A one-dimensional cluster A₃BC with contact forces

The real line holds three bosons A of mass 1, one particle B of mass 4 and a fixed centre C. H = Σpᵢ²/2mᵢ + Σgᵢⱼδ(xᵢ − xⱼ) over ten pairs (ħ = 1), where g(AA) = −2, g(AB) = −3, g(AC) = 1 and g(BC) = −1. Is A₃BC stable, and where is the bottom E of its spectrum?

Decimal bounds are rounded outwards (lower ones down, upper ones up). Percentages come from the printed bounds.

A pair of reduced mass μ has the cusp exp(−κ|x|), with κ = −μg: κ(AA) = 2 × 1/2 = 1, κ(AB) = 3 × 4/5 = 12/5, κ(AC) = −1 × 1 = −1 and κ(BC) = 1 × 4 = 4. So A₂ is bound at −½ × 1 × 2 = −1, AB is bound at −½ × 12/5 × 3 = −18/5 and BC is bound at −½ × 4 × 1 = −2.

Share each particle's kinetic energy equally among its attractive pairs (three for A, four for B), which then have reduced masses μ(AA) = 3/2, μ(AB) = 48/19 and μ(BC) = 16. Dropping the AC repulsion leaves E ≥ −Σμg²/2 = −971/19 ≥ −51.1053.

Barta: E is at least the least Hψ/ψ of any positive ψ. The product ψ of the ten cusps cancels every δ, and decays in each gap at the rate a = Σκ of the pairs spanning it. With vᵢ = −∂ᵢ ln ψ/mᵢ, the ten orderings up to reflection have
ordering | a | v | Hψ/ψ = −Σ½mv² | probability, rounded to sum to 1
AAABC | 17/5, 24/5, 21/5, 1 | −17/5, −7/5, 3/5, 4/5, 0 | −411/50 | 0.3781
AAACB | 17/5, 24/5, 21/5, 56/5 | −17/5, −7/5, 3/5, 0, 14/5 | −1131/50 | 0.0338
AABAC | 17/5, 24/5, 32/5, 1 | −17/5, −7/5, −2/5, 27/5, 0 | −1083/50 | 0.2481
AABCA | 17/5, 24/5, 32/5, 17/5 | −17/5, −7/5, −2/5, 0, 17/5 | −643/50 | 0.0730
AACAB | 17/5, 24/5, 49/5, 56/5 | −17/5, −7/5, 0, −7/5, 14/5 | −1171/50 | 0.0145
AACBA | 17/5, 24/5, 49/5, 17/5 | −17/5, −7/5, 0, 8/5, 17/5 | −883/50 | 0.0476
ABAAC | 17/5, 49/5, 32/5, 1 | −17/5, −8/5, 17/5, 27/5, 0 | −1563/50 | 0.1215
ABACA | 17/5, 49/5, 32/5, 17/5 | −17/5, −8/5, 17/5, 0, 17/5 | −1123/50 | 0.0357
ACAAB | 17/5, 32/5, 49/5, 56/5 | −17/5, 0, −17/5, −7/5, 14/5 | −1411/50 | 0.0108
BAAAC | 56/5, 49/5, 32/5, 1 | −14/5, 7/5, 17/5, 27/5, 0 | −1851/50 | 0.0369
The least value, in BAAAC, proves E ≥ −1851/50 = −37.0200. The probabilities go as 1/Πa, and averaging with their unrounded values gives E ≤ −17.6369.

The v need not be a gradient. Squaring ∂ᵢ + mᵢvᵢ proves E ≥ −max Σ½mv² whenever the separation speeds of two neighbours, before and after their exchange, add up to at least −2g: 4 for AA, 6 for AB, −2 for AC and 2 for BC. The centre C keeps v = 0. The optimum rounds to this, with v reversed and negated in mirror images.
ordering | v | Σ½mv²
AAABC | −5.27, −3.27, −1.27, 1, 0 | 22.03935
AAACB | −2, 0, 2, 0, 3 | 22
AABAC | −4.32, −2.32, 0.58, 4.31, 0 | 21.98325
AABCA | −4.94, −2.8, −0.84, 0, 2.59 | 20.88705
AACAB | −3.43, −1.07, 0, 0.12, 2.58 | 19.7749
AACBA | −3.32, −1.14, 0, 1.22, 4.87 | 20.99625
ABAAC | −4.1, −0.68, 2.42, 4.42, 0 | 22.0262
ABACA | −4.45, −1.13, 3, 0, 2.72 | 20.65425
ACAAB | −3.14, 0, −2.79, −0.6, 2.26 | 19.21705
BAAAC | −1.96, 0.62, 2.62, 4.62, 0 | 21.9798
In AABAC, for instance, AA has 2 × 2 = 4, AB has 2.9 + 3.1 = 6 with ABAAC, BA has 3.73 + 2.27 = 6 with AAABC and AC has −4.31 + 2.59 = −1.72 with AABCA. Hence E ≥ −22.03935.

For an upper bound, let the rate in a gap depend freely on the two groups that it separates: a = 4.3 for A–A₂BC, 7.5 for B–A₃C, 0.01 for C–A₃B, 6.8 for A₂–ABC, 6.8 for AB–A₂C, 4.3 for AC–A₂B and 7.5 for BC–A₃.
ordering | probability | v | Σ½mv² | contacts Σga
AAABC | 0.1817 | −4.3, −2.5, −0.7, 1.8725, 0 | 19.63 | −8.6 − 13.6 − 22.5 − 0.01 = −44.71
AAACB | 0.0002 | −4.3, −2.5, −0.7, 0, 1.875 | 19.65 | −8.6 − 13.6 + 7.5 − 7.5 = −22.2
AABAC | 0.3169 | −4.3, −2.5, 0.625, 4.29, 0 | 22.35 | −8.6 − 20.4 − 12.9 + 0.01 = −41.89
AABCA | 0.0007 | −4.3, −2.5, 0.625, 0, 4.3 | 22.40 | −8.6 − 20.4 − 4.3 + 4.3 = −29
AACAB | 0.0003 | −4.3, −2.5, 0, −0.7, 1.875 | 19.65 | −8.6 + 6.8 + 6.8 − 22.5 = −17.5
AACBA | 0.0005 | −4.3, −2.5, 0, 0.625, 4.3 | 22.40 | −8.6 + 6.8 − 6.8 − 12.9 = −21.5
ABAAC | 0.3169 | −4.3, −0.625, 2.5, 4.29, 0 | 22.35 | −12.9 − 20.4 − 8.6 + 0.01 = −41.89
ABACA | 0.0007 | −4.3, −0.625, 2.5, 0, 4.3 | 22.40 | −12.9 − 20.4 + 4.3 + 4.3 = −24.7
ACAAB | 0.0004 | −4.3, 0, −2.5, −0.7, 1.875 | 19.65 | 4.3 + 4.3 − 13.6 − 22.5 = −27.5
BAAAC | 0.1817 | −1.875, 0.7, 2.5, 4.29, 0 | 19.60 | −22.5 − 13.6 − 8.6 + 0.01 = −44.69
The unrounded entries give E ≤ −21.5059, and sums of 3, 8 and 24 such functions, with identical particles told apart and then symmetrized, give −21.5192, −21.5222 and −21.5407 (2.4 s).

Against E ≤ −21.5407, relative gaps are 137% for shared kinetic energy, 72% for Barta and 2.2% for the unrounded v, whose bound is −22.0051 (30 ms). Dropping the AC repulsion lowers that to −24.387.

The same bound on the fragments gives thresholds of at least −21.5667 for C + A₃B, at least −11.1673 for A + A₂BC, at least −10.4568 for AC + A₂B, −6 for BC + A₃, at least −5.8983 for A₂ + ABC, at least −4.6001 for AB + A₂C and at least −4.0001 for B + A₃C. The upper bound is not below the value for C + A₃B, so stability is left open.